A one-dimensional complex ABC with contact forces

The real line holds one particle A of mass 5 and charge −1, one particle B of mass 3 and charge 1 and one particle C of mass 3 and charge 2. H = Σpᵢ²/2mᵢ + Σgᵢⱼδ(xᵢ − xⱼ) over three pairs (ħ = 1), with the charges' products g(AB) = −1, g(AC) = −2 and g(BC) = 2. Is ABC stable, and where is the bottom E of its spectrum?

Decimal bounds, including those on the binding energy, are rounded outwards (lower ones down, upper ones up). Percentages come from the printed bounds.

A pair of reduced mass μ has the cusp exp(−κ|x|), with κ = −μg: κ(AB) = 1 × 15/8 = 15/8, κ(AC) = 2 × 15/8 = 15/4 and κ(BC) = −2 × 3/2 = −3. So AB is bound at −½ × 15/8 × 1 = −15/16 and AC is bound at −½ × 15/4 × 2 = −15/4.

Hall–Post: the internal kinetic energy is the sum of the pairs' relative ones with weights (mᵢ + mⱼ)/11, and each weight divides that pair's energy. Dropping the BC repulsion leaves E ≥ −(15/16)/(8/11) − (15/4)/(8/11) = −825/128 ≥ −6.4454.

Barta: E is at least the least Hψ/ψ of any positive ψ. The product ψ of the three cusps cancels every δ, and decays in each gap at the rate a = Σκ of the pairs spanning it. With vᵢ = −∂ᵢ ln ψ/mᵢ, the three orderings up to reflection have
ordering | a | v | Hψ/ψ = −Σ½mv²
ABC | 45/8, 3/4 | −9/8, 13/8, 1/4 | −405/128 − 507/128 − 3/32 = −231/32
ACB | 45/8, −9/8 | −9/8, 9/4, −3/8 | −405/128 − 243/32 − 27/128 = −351/32
BAC | −9/8, 3/4 | 3/8, −3/8, 1/4 | −27/128 − 45/128 − 3/32 = −21/32
The least value, in ACB, proves E ≥ −351/32 ≥ −10.9688. The rate between B and AC is −9/8, so ψ is not normalizable and is no trial state.

The v need not be a gradient. Squaring ∂ᵢ + mᵢvᵢ proves E ≥ −max Σ½mv² whenever the separation speeds of two neighbours, before and after their exchange, add up to at least −2g: 2 for AB, 4 for AC and −4 for BC. The optimum rounds to this, with v reversed and negated in mirror images.
ordering | v | Σ½mv²
ABC | −0.77, 1.29, 0 | 3.9784
ACB | −0.77, 1.29, 0 | 3.9784
BAC | −0.49, −0.55, 1.39 | 4.01455
In ACB, for instance, AC has 2.06 + 1.94 = 4 with CAB and CB has −1.29 − 1.29 = −2.58 with ABC. Hence E ≥ −4.01455.

For an upper bound, let the rate in a gap depend freely on the two groups that it separates: a = 3.8 for A–BC, 0.01 for B–AC and 3.7 for C–AB.
ordering | probability | v | Σ½mv² | contacts Σga
ABC | 0.0013 | −0.76, 1/30, 37/30 | 3.727 | −3.8 + 7.4 = 3.6
ACB | 0.4927 | −0.76, 379/300, 1/300 | 3.838 | −7.6 + 0.02 = −7.58
BAC | 0.5060 | −1/300, −0.738, 37/30 | 3.643 | −0.01 − 7.4 = −7.41
The unrounded entries give E ≤ −3.7397, and sums of 3, 8 and 24 such functions give −3.7498, −3.7498 and −3.7499 (0.48 s).

Against E ≤ −15/4, the energy of separated fragments, relative gaps are 72% for Hall–Post, 193% for Barta and 6.5% for the unrounded v, whose bound is −3.9931 (8 ms). Dropping the BC repulsion lowers that to −4.805.

Thresholds are −15/4 for B + AC, −15/16 for C + AB and 0 for A + BC. The upper bound is not below the value for B + AC, so stability is left open, but the binding energy cannot exceed 0.2431.